Smearing bounds for a quantum plasma of two species

Point charges Z fill space on a rigid background of charge density −3/(4πr_s³), with Coulomb forces, in Hartree units. We bound the ground-state energy per particle, ε, at r_s = 0.05, 0.2, 1 and 4.

Species | Fixed share | Z | Mass | Statistics
A | 0.3 | 2 | 1 | Bose
B | 0.7 | 4 | 8 | Fermi, two flavours

Bounds are rounded outwards (lower ones down, upper ones up) unless marked ≈, and each species' trial energy is rounded up. Gaps come from the printed numbers.

Following Lieb and Narnhofer, smear each charge over a radius R, with a share Q(y) of it within yR. By Newton's theorem that lowers the repulsion, and with the self-energies Z²α/R added the electrostatic energy is positive. Here α = (1 + ∫₀¹Q²/y² dy)/2. The background costs ZβR²/(2r_s³) more, with β = ∫₀¹y² dQ. The best R = r_s∛(Zα/β) bounds the potential energy by −cZ^(5/3)/r_s, where c = (3/2)∛(α²β).

(a) The density ∝ (1 + 5y³)(1 − y³)/y² has Q = (7/9)y + (7/9)y⁴ − (5/9)y⁷, so Q²/y² = 49/81 + (98/81)y³ − (7/27)y⁶ − (70/81)y⁹ + (25/81)y¹². Then 2α = 1 + 49/81 + 49/162 − 1/27 − 7/81 + 25/1053 = 47/26, and β = 7/27 + 14/27 − 35/81 = 28/81. So ∛(α/β) = 1.378 and c ≤ 0.9842.

(b) The density ∝ (1 + y)(1 − y)²/y² has Q = (12/5)y − (6/5)y² − (4/5)y³ + (3/5)y⁴, so Q²/y² = 144/25 − (144/25)y − (12/5)y² + (24/5)y³ − (4/5)y⁴ − (24/25)y⁵ + (9/25)y⁶. Then 2α = 1 + 144/25 − 72/25 − 4/5 + 6/5 − 4/25 − 4/25 + 9/175 = 702/175, and β = 4/5 − 3/5 − 12/25 + 2/5 = 3/25. So ∛(α/β) = 2.557 and c ≤ 1.1767.

(c) The density ∝ (1 + y)(1 − y⁶) has Q = (60/67)y³ + (45/67)y⁴ − (20/67)y⁹ − (18/67)y¹⁰, so Q²/y² = (3600/4489)y⁴ + (5400/4489)y⁵ + (2025/4489)y⁶ − (2400/4489)y¹⁰ − (3960/4489)y¹¹ − (1620/4489)y¹² + (400/4489)y¹⁶ + (720/4489)y¹⁷ + (324/4489)y¹⁸. Then 2α = 1 + 720/4489 + 900/4489 + 2025/31423 − 2400/49379 − 330/4489 − 1620/58357 + 400/76313 + 40/4489 + 324/85291 = 28018450/21662641, and β = 36/67 + 30/67 − 180/737 − 15/67 = 381/737. So ∛(α/β) = 1.077 and c ≤ 0.9003.

The uniform ball has α = β = 3/5 and c = 9/10, the best of these. Here ⟨Z^(5/3)⟩ = 0.3 × 3.17480 + 0.7 × 10.0794 = 8.00802, which one radius for all would raise to ∛(⟨Z²⟩²⟨Z⟩) = ∛(12.4² × 3.4) = 8.05578. Ideal Fermi seas bound the kinetic energy by (0.7 × 0.0481577)/r_s² ≈ 0.0337104/r_s². From above, fermions take the best of a Fermi sea, a polarized one and a polarized determinant of Gaussians on a bcc lattice while bosons take a Bogoliubov state or a bcc crystal of Gaussians. The species are either mixed but independent, or apart in neutral domains, and the table has each one's energy per particle.

r_s | 0.05 | 0.2 | 1 | 4
ε ≥, uniform balls of one radius | −131.6 | −35.41 | −7.217 | −1.811
ε ≥, (a) | −144.2 | −38.57 | −7.848 | −1.969
ε ≥, (b) | −175.0 | −46.28 | −9.390 | −2.354
ε ≥, (c) | −130.8 | −35.21 | −7.176 | −1.801
ε ≥, uniform balls with R ∝ ∛Z | −130.7 | −35.20 | −7.174 | −1.800
A mixed | −9.4 (Bogoliubov) | −2.77 (Bogoliubov) | −0.716 (crystal) | −0.287 (crystal)
B mixed | −83.9 (crystal) | −31.56 (crystal) | −7.499 (crystal) | −1.995 (crystal)
ε ≤, mixed | −61.5 | −22.92 | −5.464 | −1.482
A apart | −15.3 (Bogoliubov) | −4.67 (Bogoliubov) | −1.061 (Bogoliubov) | −0.445 (crystal)
B apart | −86.5 (crystal) | −33.29 (crystal) | −7.969 (crystal) | −2.124 (crystal)
ε ≤, apart | −65.1 | −24.70 | −5.896 | −1.620
best gap/(0.9⟨Z^(5/3)⟩/r_s) | 46% | 29% | 18% | 10%